A ring of 26 squares around 1/10 of a flux quantum

· · · A B · ·
· C D E F G H
· I J K ○ L ·
· M N O P Q ·
R S T U V W ·
· X Y · · Z ·

A flux f = 1/10 threads the hole ○, and the lettered unit squares are field-free, with Neumann walls. Bound the lowest eigenvalue λ₁ of the continuum magnetic Laplacian.

Bounds, including those on the difference between two levels, are rounded outwards (lower ones down, upper ones up). Gaps and that difference come from the printed bounds.

For an upper bound, let ψ have constant modulus, and let its phase change only across the strips from the hole to the outside: L of length 1; BF and PV of length 2; IJK of length 3. They add like resistors, to Σ1/length = 7/3, so λ₁ ≤ (π/5)²/(26×7/3) ≤ 0.00651.

From below, split ψ into its means on the squares and a remainder, which costs at least π². That gives 1/λ₁ ≤ 1/a + 1/π², where a is the lowest level of the squares' graph Laplacian, with the phase π/5 on OP and UV. Less 0.00244, that matrix has these Gaussian pivots:

square | neighbours | diagonal | pivot
A | B E | 1.99756 | 1.998
B | A F | 1.99756 | 1.497
C | D I | 1.99756 | 1.998
D | C E J | 2.99756 | 2.497
E | A D F K | 3.99756 | 2.929
F | B E G | 2.99756 | 1.722
G | F H L | 2.99756 | 2.417
H | G | 0.99756 | 0.584
I | C J M | 2.99756 | 2.376
J | D I K N | 3.99756 | 2.866
K | E J O | 2.99756 | 1.929
L | G Q | 1.99756 | 1.259
M | I N S | 2.99756 | 2.440
N | J M O T | 3.99756 | 2.904
O | K N P U | 3.99756 | 2.867
P | O Q V | 2.99756 | 2.649
Q | L P W | 2.99756 | 1.784
R | S | 0.99756 | 0.998
S | M R T X | 3.99756 | 2.457
T | N S U Y | 3.99756 | 2.946
U | O T V | 2.99756 | 2.047
V | P U W | 2.99756 | 1.800
W | Q V Z | 2.99756 | 1.476
X | S Y | 1.99756 | 1.423
Y | T X | 1.99756 | 0.299
Z | W | 0.99756 | 0.00011

All 26 are positive, so a > 0.00244 and λ₁ ≥ 0.00243. On Crouzeix–Raviart triangles of diameter h:

h | edges | Liu's bound | linear Ritz | gap/Ritz | time
1 | 172 | 0.00268 | 0.00352 | 24% | 20 ms
1/2 | 656 | 0.00290 | 0.00325 | 11% | 40 ms
1/4 | 2560 | 0.00299 | 0.00314 | 4.8% | 90 ms
1/8 | 10112 | 0.003039 | 0.003094 | 1.8% | 0.4 s

Given Liu's bound on a higher level, Lehmann–Goerisch with quartic elements encloses two.

f | graph bound | given | λ₁ | λ₂ | strips' bound
1/10 | 0.00243 | λ₃ ≥ 0.316 | 0.003066 to 0.003067 | 0.2182 to 0.2184 | 3π²/4550 ≤ 0.00651
1/5 | 0.00944 | λ₃ ≥ 0.326 | 0.01184 to 0.01185 | 0.1979 to 0.1980 | 6π²/2275 ≤ 0.0261
3/10 | 0.0197 | λ₃ ≥ 0.335 | 0.02480 to 0.02481 | 0.1736 to 0.1737 | 27π²/4550 ≤ 0.0586
2/5 | 0.0305 | λ₃ ≥ 0.341 | 0.03829 to 0.03830 | 0.1523 to 0.1524 | 24π²/2275 ≤ 0.105
9/20 | 0.0342 | λ₃ ≥ 0.342 | 0.04299 to 0.04300 | 0.1455 to 0.1456 | 243π²/18200 ≤ 0.132
1/2 | 0.0356 | λ₃ ≥ 0.343 | 0.04474 to 0.04476 | 0.1431 to 0.1432 | 3π²/182 ≤ 0.163

At f = 1/2 they avoid crossing by 0.0983 to 0.0985, and the lower quartic state has these probabilities, in percent and uncertified:

  ·   ·   · 2.5 1.8   ·   ·
  · 5.1 4.3 3.0 1.3 0.2 0.1
  · 5.4 4.8 3.9   ○ 0.2   ·
  · 6.0 5.3 4.3 2.9 1.7   ·
7.1 6.6 5.9 4.7 3.5 2.8   ·
  · 6.9 6.5   ·   · 3.2   ·